One electron on the bare nuclei of C₄H₅P (SMILES C#C/C=C/P)

The 10 nuclei of C₄H₅P are fixed by this idealized Z-matrix, in bohr and degrees:
C1
C2 C1 2.25
C3 C2 2.7 C1 180
C4 C3 2.55 C2 121
P5 C4 3.5 C3 120 C2 180
H6 C1 2 C2 180
H7 C3 2.05 C2 117 C4 180
H8 C4 2.05 C3 120 C2 0
H9 P5 2.65 C4 98 C3 −150
H10 P5 2.7 C4 99 C3 −55
One nonrelativistic electron in ℝ³ has H = −½Δ − Σ Zᵢ/rᵢ in atomic units. We enclose the deepest levels of this ion, C₄H₅P⁴³⁺.

Bounds are rounded outwards (lower ones down, upper ones up). Percentages come from the printed numbers.

Near a nucleus Z, the other 9 attract by Φ + U₁ + U₂ + …, where the multipole Uₗ has the angular mean square (Mₗrˡ)²/(2l+1), so M₁ is the field. Its 1s level should be near e = −Z²/2 − Φ. Distances are shown rounded, but all sums use them unrounded.
P5: Φ = 6/9.99 + 6/7.81 + 6/5.26 + 6/3.5 + 1/12.0 + 1/5.54 + 1/4.86 + 1/2.65 + 1/2.7 ≈ 5.441, so e ≈ −117.941. The fields, 0.49 from C4, 0.22 from C3, 0.14 from H9, 0.14 from H10 and 5 more, combine to M₁ = 0.891; M₂ = 0.154 and M₃ = 0.062.

Cutting space into disjoint balls and their exterior, with Neumann conditions, lowers every level. For a nucleus alone in a ball of radius d, the slopes of hydrogen's regular s and p solutions at Zd give floors, in units of Z²: P (d = 1) has its first two levels above −0.501×225 and −0.126×225; C (d = 0.7) has no level under −0.522×36; H (d = 0.6) has no level under −2.557. In P5's ball the others attract by at most Σ Z/(distance − 1) ≈ 6/8.99 + 6/6.81 + 6/4.26 + 6/2.5 + 1/11.0 + 1/4.54 + 1/3.86 + 1/1.65 + 1/1.7, which rounds up to 7.2. The exterior's potential is harmonic, so it is lowest on some ball's surface. For each ball, here are that attraction, the floors under its first two levels, and the floor under the potential on its surface.
ball | others | first | second | surface
C1 | 9.3 | −28.1 | – | −17.9
C2 | 11.6 | −30.4 | – | −20.2
C3 | 12.6 | −31.4 | – | −21.2
C4 | 12.9 | −31.7 | – | −21.5
P5 | 7.2 | −120.0 | −35.6 | −22.2
H8 (the worst H) | 12.6 | −15.2 | – | −14.3
So at most one level lies under ρ = −35.6, set by P5's second level, and the ground energy is at least −120, against −968 for the united atom. The balls tried give no ρ a full hartree above the 1s levels of C, so those aren't enclosed.

With that count, Temple's lower bound lies about σ²/(−35.6 − e) under the energy of a trial function with variance σ². A plain 1s has σ² ≈ M₁²/Z² + 9M₂²/2Z⁴ + 45M₃²/Z⁶. The factor 1 + Σ Uₗ(1/(lZ²) + r/((l+1)Z)), over l ≤ L, cancels those multipoles and gains about 9M₁²/4Z⁴ + 15M₂²/2Z⁶ + 525M₃²/8Z⁸.
P5: σ² ≈ 0.891²/225 + 0.154²/11250 + 0.062²/253125 ≈ 0.0035, and with every remainder bounded it is at most 0.0036, costing 0.0036/82.3 = 4.4×10⁻⁵. Polarizing gains 3.5×10⁻⁵ + 1.6×10⁻⁸ + 9.8×10⁻¹¹, and leaves σ² ≤ 2.3×10⁻⁶, 2.6×10⁻⁸, 9.1×10⁻⁹ for L = 1, 2, 3.

Temple's and Ritz's bounds take 0.1 s of interval arithmetic. The table has the level's enclosure without polarization, its widths before rounding as L grows, and the best enclosure.
level | near | L=0 | widths at L=1, 2, 3 | best | width/Φ
1 | P5 | [−117.941469, −117.941425] | 3×10⁻⁸, 3×10⁻¹⁰, 1×10⁻¹⁰ | [−117.941460809, −117.941460808] | 2×10⁻⁸%

To more digits P5's e is in [−117.9414256, −117.9414255], so level 1 lies between 3.52×10⁻⁵ and 3.54×10⁻⁵ below it. The balls' −120 was 1.7% too low.